Delsarte–Yudin bounds for 64 particles on the sphere S² with the Gaussian core exp(−8r²)

N = 64 classical particles lie on the unit sphere in ℝ³, and r is the chord between two. The energy E sums exp(−8r²) over all 2016 pairs, and E₀ is its minimum.

Bounds are rounded outwards (lower ones down, upper ones up). Gaps come from the printed bounds, and shares of the gap are rounded so that they add up.

With t = x·y = 1 − r²/2, a pair has f(t) = exp(16t − 16). The zonal polynomials of S² are P₁ = t, P₂ = (3t² − 1)/2, P₃ = (5t³ − 3t)/2, P₄ = (35t⁴ − 30t² + 3)/8, P₅ = (63t⁵ − 70t³ + 15t)/8, P₆ = (231t⁶ − 315t⁴ + 105t² − 5)/16, … By the addition theorem, each structure factor S_k = 1 + (1/32) Σ_pairs P_k(t) is a sum of squares. For h = Σ c_k P_k,
E = 2048 c₀ − 32 h(1) + Σ_pairs (f − h) + 32 Σ_(k≥1) c_k S_k,
so E₀ ≥ 2048 c₀ − 32 h(1) if h ≤ f and c₁, c₂, … ≥ 0.

Where should h touch f? The uniform moments are ⟨t^j⟩ = 0, 1/3, 0, 1/5, 0, 1/7, 0, 1/9, 0, … If S₁ to S_m vanished, a particle's 63 partners would have Σ t^j = 64⟨t^j⟩ − 1 = −1, 61/3, −1, 59/5, −1, 57/7, −1, 55/9, −1, … up to j = m. Rule m, the Gauss or Radau quadrature for these sums, puts w partners at each root t of a polynomial. As f's derivatives are nonnegative, its Hermite interpolant there is an h ≤ f. Each has c_k ≥ 0, and proves E₀ ≥ 32 Σ w f. The last column is the rule's own 1 + Σ w P_(m+1)(t), which no real configuration can make negative. The table skips some m, and its entries are calculated from the unrounded t and w.
m | polynomial | t (w) | f(t) | lower bound | S_(m+1)
1 | 63t + 1 | −0.016 (63) | 8.730×10⁻⁸ | 0.0001 | −30
2 | (t + 1)(93t − 29) | −1 (15.74), 0.312 (47.26) | 1.266×10⁻¹⁴, 1.652×10⁻⁵ | 0.02 | −33
3 | 90t² + 3t − 29 | −0.585 (31.46), 0.551 (31.54) | 9.758×10⁻¹², 0.0007614 | 0.7 | −23
4 | (t + 1)(145t² − 52t − 29) | −1 (6.98), −0.303 (32.22), 0.661 (23.79) | 1.266×10⁻¹⁴, 8.897×10⁻¹⁰, 0.004419 | 3.3 | −24
5 | 275t³ + 15t² − 159t − 3 | −0.779 (17.44), −0.019 (27.92), 0.743 (17.64) | 4.356×10⁻¹³, 8.324×10⁻⁸, 0.01642 | 9.2 | −18
7 | 420t⁴ + 35t³ − 345t² − 15t + 33 | −0.864 (10.88), −0.355 (20.41), 0.311 (20.45), 0.825 (11.26) | 1.111×10⁻¹³, 3.859×10⁻¹⁰, 1.623×10⁻⁵, 0.06075 | 21.9 | −15
10 | (t + 1)(3927t⁵ − 1155t⁴ − 3570t³ + 770t² + 595t − 55) | −1 (1.72), −0.810 (9.88), −0.412 (15.01), 0.087 (16.16), 0.554 (13.11), 0.875 (7.12) | 1.266×10⁻¹⁴, 2.660×10⁻¹³, 1.552×10⁻¹⁰, 4.505×10⁻⁷, 0.0007972, 0.1346 | 31.02 | −11
12 | (t + 1)(4719t⁶ − 792t⁵ − 5445t⁴ + 720t³ + 1485t² − 120t − 55) | −1 (1.22), −0.863 (7.18), −0.567 (11.47), −0.169 (13.56), 0.254 (13.11), 0.626 (10.36), 0.886 (6.09) | 1.266×10⁻¹⁴, 1.135×10⁻¹³, 1.301×10⁻¹¹, 7.532×10⁻⁹, 6.577×10⁻⁶, 0.002526, 0.1612 | 32.241 | −5.9
13 | degree 7 | −0.955 (3.66), −0.771 (7.99), −0.468 (11.1), −0.094 (12.53), 0.295 (12.05), 0.640 (9.73), 0.887 (5.93) | 2.600×10⁻¹⁴, 4.970×10⁻¹³, 6.257×10⁻¹¹, 2.489×10⁻⁸, 1.257×10⁻⁵, 0.003127, 0.1652 | 32.340 | 0
The rule for m = 14 is the same. Rule 13 has S₁₅ = 15, S₁₆ = 1.8, S₁₇ = −5.8, S₁₈ = 1.0, S₁₉ = −0.90.

For an explicit h of degree 5, round the nodes to −0.8, −0.8, 0, 0, 0.7, 0.7 (doubled where h is tangent). Calculated unrounded and shown to 4 decimals (or to one digit where that would give 0), f's divided differences are
order 0: 3×10⁻¹³, 3×10⁻¹³, 1×10⁻⁷, 1×10⁻⁷, 0.0082, 0.0082
order 1: 5×10⁻¹², 1×10⁻⁷, 2×10⁻⁶, 0.0118, 0.1317
order 2: 2×10⁻⁷, 2×10⁻⁶, 0.0168, 0.1713
order 3: 2×10⁻⁶, 0.0112, 0.2207
order 4: 0.0075, 0.1397
order 5: 0.0882
h = 3×10⁻¹³ + (5×10⁻¹²)(t + 0.8) + (2×10⁻⁷)(t + 0.8)² + (2×10⁻⁶)(t + 0.8)²t + 0.0075(t + 0.8)²t² + 0.0882(t + 0.8)²t²(t − 0.7)
= 1×10⁻⁷ + (2×10⁻⁶)t − 0.0347t² − 0.0304t³ + 0.0868t⁴ + 0.0882t⁵
= 0.0058 + 0.0196 P₁ + 0.0265 P₂ + 0.027 P₃ + 0.0198 P₄ + 0.0112 P₅.
Here f − h = (t + 0.8)²t²(t − 0.7)² f⁽⁶⁾(ξ)/720 ≥ 0, h(1) = 0.1099 and E₀ ≥ 8.

Rule 13 violates S₁₇ ≥ 0. Linear programs go further, with h ≤ f proved in interval arithmetic.
degree | k > 13 held at S_k ≈ 0 | nearest shells t (w) with w ≥ 0.01, uncertified | lower bound | next S_k ≤ −0.002 (k ≤ 36) | seconds
17 | 17 | 0.307 (11.53), 0.642 (9.59), 0.888 (5.91) | 32.351 | S₁₈ = −3.7 | 0.1
18 | 17, 18 | 0.314 (11.04), 0.643 (9.52), 0.888 (5.9) | 32.353 | S₁₉ = −6.0 | 0.09
19 | 17, 18, 19 | 0.369 (7.02), 0.648 (9.14), 0.888 (5.86) | 32.365 | S₂₀ = −3.2 | 0.07
20 | 16, 17, 18, 19, 20 | 0.415 (4.62), 0.651 (8.88), 0.888 (5.85) | 32.368 | S₂₁ = −5.6 | 0.1
36 | 16, 17, 18, 19, 20, 21, 22, 23, 24, 27, 28, 32, 33, 34, 35, 36 | 0.581 (5.16), 0.68 (5.27), 0.889 (5.77) | 32.383 | – | 0.2

The best of 1000 numerical descents has, numerically, the point group D2, 16 kinds of site and the Delaunay coordinations 5 (×12), 6 (×52), with t from −0.999 to 0.908. Its verified energy gives 32.383 ≤ E₀ ≤ 32.486. Random positions average 63.00, so the correlation energy (the amount that the upper bound saves) is 30.51. Relative to the correlation energy, the gap is 106% at degree 1, 106% at 2, 104% at 3, 96% at 4, 76% at 5, 35% at 7, 4.8% at 10, 0.80% at 12, 0.48% at 13, 0.44% at 17, 0.44% at 18, 0.40% at 19, 0.39% at 20 and 0.34% at 36.

Of the remaining gap of 0.103, Σ (f − h) supplies 30.4% (all shares are uncertified, and from unrounded values). Here the trial's pairs are assigned to the relaxed optimum's nearest shell in t, for the first 7 of 16:
r | partners, relaxed | partners, trial | share of gap
0.471 | 5.77 | 5.81 | 26.7%
0.800 | 5.27 | 4.81 | 3.1%
0.915 | 5.16 | 5.88 | 0.4%
1.173 | 8.57 | 6.63 | 0.1%
1.270 | 2.21 | 4.25 | under 0.1%
1.334 | 2.64 | 2.88 | under 0.1%
1.486 | 7.79 | 5.06 | under 0.1%
The S_k supply 69.6%, with 34.8% from those that the next table leaves out. Forbidding P_k at degree 36 adds the last column to the relative gap. A 0 means zero within the solvers' tolerance.
k | c_k | relaxed S_k | trial S_k | share of gap | loss
1 | 0.0846 | 0 | 0 | 0% | 106%
2 | 0.124 | 0 | 4.3×10⁻⁵ | 0.2% | 106%
10 | 0.0152 | 0 | 0.015 | 7.3% | 7.8%
11 | 0.00712 | 0 | 0.022 | 5.0% | 3.6%
12 | 0.00269 | 0 | 0.063 | 5.3% | 1.3%
13 | 0.000656 | 0 | 0.48 | 10.0% | 0.24%
14 | 0 | 3.4 | 5.3 | 0% | 0
15 | 0 | 9.3 | 4.5 | 0% | 0
16 | 0.000211 | 0 | 1.0 | 7.0% | 0.0026%

No slack term can exceed the gap, so a ground state has S₁ ≤ 0.103/(32c₁) ≤ 0.039, or |Σx| ≤ 1.6.